Relaxation rate of a birth–death process with division

A count n = 0, 1, 2, … rises by one at rate b(n) = 1 + 2n (inflow + division) and falls by one at rate d(n) = 12 min(n, 3) + 4 max(n − 3, 0) (service + impatience). Bound the generator's gap Δ, with no cut-off on n.

Bounds are rounded outwards (lower ones down, upper ones up), and the constant B in Hardy's inequality is rounded up. Percentages come from the printed bounds.

For any observable f, the differences f(n+1) − f(n) decay under a tridiagonal matrix whose row n is −d(n), a(n) = b(n) + d(n+1), −b(n+1). Constants drop out, so its lowest level is Δ. A positive trial vector with successive ratios v(n) gives Chen's Barta-type bound Δ ≥ inf κ(n), κ = a(n) − d(n)/v(n−1) − b(n+1)v(n).
With v = 1, κ = 2 for n ≥ 3, and runs 10, 10, 10, 2, 2, 2, …. Its least value is at n = 3, so Δ ≥ 2.
With v = 7/5, κ = (12n + 268)/35 for n ≥ 3, and runs 8.8, 80/7, 492/35, 304/35, 316/35, 328/35, …. Its least value is at n = 3, so Δ ≥ 304/35.

From π(n+1)/π(n) = b(n)/d(n+1), the equilibrium π runs 0.913, 0.076, 0.0095, …, with median 0. Hardy's inequality gives Δ ≥ 1/(4B), where B is the largest product of a tail's probability and the resistance Σ1/(πb) between it and the median. From the unrounded π, the largest is 0.08719 × 1.096 for n ≥ 1. So Δ ≥ 1/(4 × 0.0956) ≥ 2.61.

To force κ ≥ x, take p(n) = b(n+1)v(n) from the pivots p(n) = a(n) − x − b(n)d(n)/p(n−1):
n | b | d | a | p at x = 9.8, rounded down | at 9.9, up
0 | 1 | 0 | 13 | 3.2 | 3.1
1 | 3 | 12 | 27 | 5.95 | 5.49
2 | 5 | 24 | 41 | 11 | 9.25
3 | 7 | 36 | 47 | 14.2 | 9.86
4 | 9 | 40 | 53 | – | 6.59
5 | 11 | 44 | 59 | – | −24.3
As p(3) ≥ (3/2)b(4), continue with v = 3/2. Then κ(4 + j) − 9.8 ≥ (10j + 1)/30 ≥ 0, so Δ ≥ 9.8. The pivot −24.3 shows that a finite block has a level at or below 9.9, so Δ ≤ 9.9.

The same two tests, with x optimized:
pivots kept | tail v | Δ ≥ | Δ ≤ | width over the best upper bound | seconds
2 | 3/2 | 9.42 | 10.79 | 14% | 0.02
5 | 3/2 | 9.823 | 9.923 | 1.0% | 0.02
7 | 7/5 | 9.8335 | 9.862 | 0.29% | 0.02
10 | 13/10 | 9.83601 | 9.8408 | 0.049% | 0.02
12 | 9/7 | 9.83611 | 9.8378 | 0.017% | 0.02
15 | 11/9 | 9.83623 | 9.83652 | 0.0029% | 0.02
17 | 6/5 | 9.83624 | 9.83634 | 0.0010% | 0.03

So 9.83624 ≤ Δ ≤ 9.83634, a width of 0.0010% of the upper bound. Hardy reaches 27% of that bound, and v = 7/5 reaches 88%. The test function n has ⟨b⟩/Var n ≈ 1.20/0.121, about 1.01 times that bound (uncertified).